The vorticity at which a superconducting disc nucleates in a non-uniform field

The linearized Ginzburg–Landau operator H = (−i∇ − A)² + 4r² acts on the continuum disc r < 1, with ∂ψ/∂r = 0 at r = 1. The field is B = 8 − 4r², plus a line of 0.5 flux quanta at the centre, where ψ vanishes, so A_φ = 0.5/r + 4r − r³. Which angular factor e^(imφ) has the lowest level E, and what is E?

Bounds, including those on the potential, are rounded outwards (lower ones down, upper ones up). Gaps come from the printed numbers.

The enclosed flux is Φ = 0.5 + 4r² − r⁴ quanta, and sector m has the potential (m − Φ)²/r² + 4r². Since 0.5 ≤ Φ ≤ 3.5, any m < 0 or m > 4 has a higher potential everywhere than the nearer of those two, and can't be lowest. Put x = r² and write the radial function as r^|m − 0.5| f(x). For f > 0 obeying the boundary conditions, a sector's lowest level lies within the range of Hf/f (Barta). When its numerator and denominator are expanded in x^j(1 − x)^(n − j), with n the larger degree, Hf/f is a weighted mean of the ratios of their coefficients. Numerical solutions suggest separating the sectors at 5.5.

The potential alone exceeds 8.2 for m = 0.

m = 2: Hf = −4x f″ − 10f′ − (12 − 23x + 8x² − x³)f, with f′(1) = −(3/4)f(1).
  f = 28 − 47x + 48x² − 31x³ + 12x⁴ − 2x⁵, f′ = −47 + 96x − 93x² + 48x³ − 10x⁴,
  Hf/f = (134 − 136x − 207x² + 824x³ − 1028x⁴ + 596x⁵ − 173x⁶ + 28x⁷ − 2x⁸)/(28 − 47x + 48x² − 31x³ + 12x⁴ − 2x⁵).
The ratios are 134/28 ≈ 4.79, 936/177 ≈ 5.29, 2593/503 ≈ 5.16, 4230/838 ≈ 5.05, 4607/892 ≈ 5.16, 3328/619 ≈ 5.38, 1478/273 ≈ 5.41, 356/70 ≈ 5.09, 36/8 ≈ 4.50, all below 5.5.

m = 1: Hf = −4x f″ − 6f′ − (4 − 21x + 8x² − x³)f, with f′(1) = −(1/4)f(1).
  f = 63 − 101x + 110x² − 73x³ + 31x⁴ − 6x⁵, f′ = −101 + 220x − 219x² + 124x³ − 30x⁴,
  Hf/f = (354 − 473x + x² + 1241x³ − 1978x⁴ + 1369x⁵ − 447x⁶ + 79x⁷ − 6x⁸)/(63 − 101x + 110x² − 73x³ + 31x⁴ − 6x⁵).
The ratios are 354/63 ≈ 5.62, 2359/403 ≈ 5.85, 6602/1167 ≈ 5.66, 11138/1994 ≈ 5.59, 12467/2191 ≈ 5.69, 9156/1581 ≈ 5.79, 4196/731 ≈ 5.74, 1112/198 ≈ 5.62, 140/24 ≈ 5.83, all above 5.5.

m = 3: Hf = −4x f″ − 14f′ − (20 − 25x + 8x² − x³)f, with f′(1) = −(5/4)f(1).
  f = 19 − 35x + 35x² − 21x³ + 7x⁴ − x⁵, f′ = −35 + 70x − 63x² + 28x³ − 5x⁴,
  Hf/f = (110 − 85x − 341x² + 866x³ − 830x⁴ + 398x⁵ − 102x⁶ + 15x⁷ − x⁸)/(19 − 35x + 35x² − 21x³ + 7x⁴ − x⁵).
The ratios are 110/19 ≈ 5.79, 795/117 ≈ 6.79, 2144/322 ≈ 6.66, 3195/518 ≈ 6.17, 3110/532 ≈ 5.85, 2103/356 ≈ 5.91, 952/151 ≈ 6.30, 254/37 ≈ 6.86, 30/4 ≈ 7.50, all above 5.5.

m = 4: Hf = −4x f″ − 18f′ − (28 − 27x + 8x² − x³)f, with f′(1) = −(7/4)f(1).
  f = 27 − 54x + 52x² − 27x³ + 6x⁴, f′ = −54 + 104x − 81x² + 24x³,
  Hf/f = (216 − 47x − 1024x² + 1899x³ − 1367x⁴ + 430x⁵ − 75x⁶ + 6x⁷)/(27 − 54x + 52x² − 27x³ + 6x⁴).
The ratios are 216/27 ≈ 8.00, 1465/135 ≈ 10.85, 3230/295 ≈ 10.95, 3634/368 ≈ 9.88, 2609/283 ≈ 9.22, 1314/133 ≈ 9.88, 390/35 ≈ 11.14, 38/4 ≈ 9.50, all above 5.5.

So the ground state has m = 2. Polynomials fitted to flatten Hf/f about the numerical energies, checked exactly, for it and for m = 1, which lies about 0.602 higher:
degree | E ≥ | E ≤ | m = 1 level ≥ | ≤ | E's gap/splitting | seconds
3 | 3.6 | 6.1 | 4.6 | 6.4 | 4.2 | 0.01
4 | 4.85 | 5.33 | 5.51 | 5.85 | 0.80 | 0.02
6 | 5.1007 | 5.1107 | 5.7034 | 5.7111 | 0.017 | 0.03
8 | 5.10570 | 5.10583 | 5.707265 | 5.707366 | 2.2e-4 | 0.03
11 | 5.105766307 | 5.105766399 | 5.707315713 | 5.707315789 | 1.5e-7 | 0.04

The candidate sectors' lowest levels are about 12.772 (m = 0), 5.7073 (m = 1), 5.1058 (m = 2), 6.496 (m = 3) and 10.053 (m = 4). The commutator bound H ≥ B + 4r² would claim 8, which is false here: it omits a boundary term.

The lowest sector as B is scaled, with the flux line fixed:
factor | m | lower | upper
0.3 | 1 | 3.0675 | 3.0676
0.55 | 1 | 3.4397 | 3.4398
0.85 | 1 | 4.7491 | 4.7492
1 | 2 | 5.1057 | 5.1058
1.1 | 2 | 5.4309 | 5.4310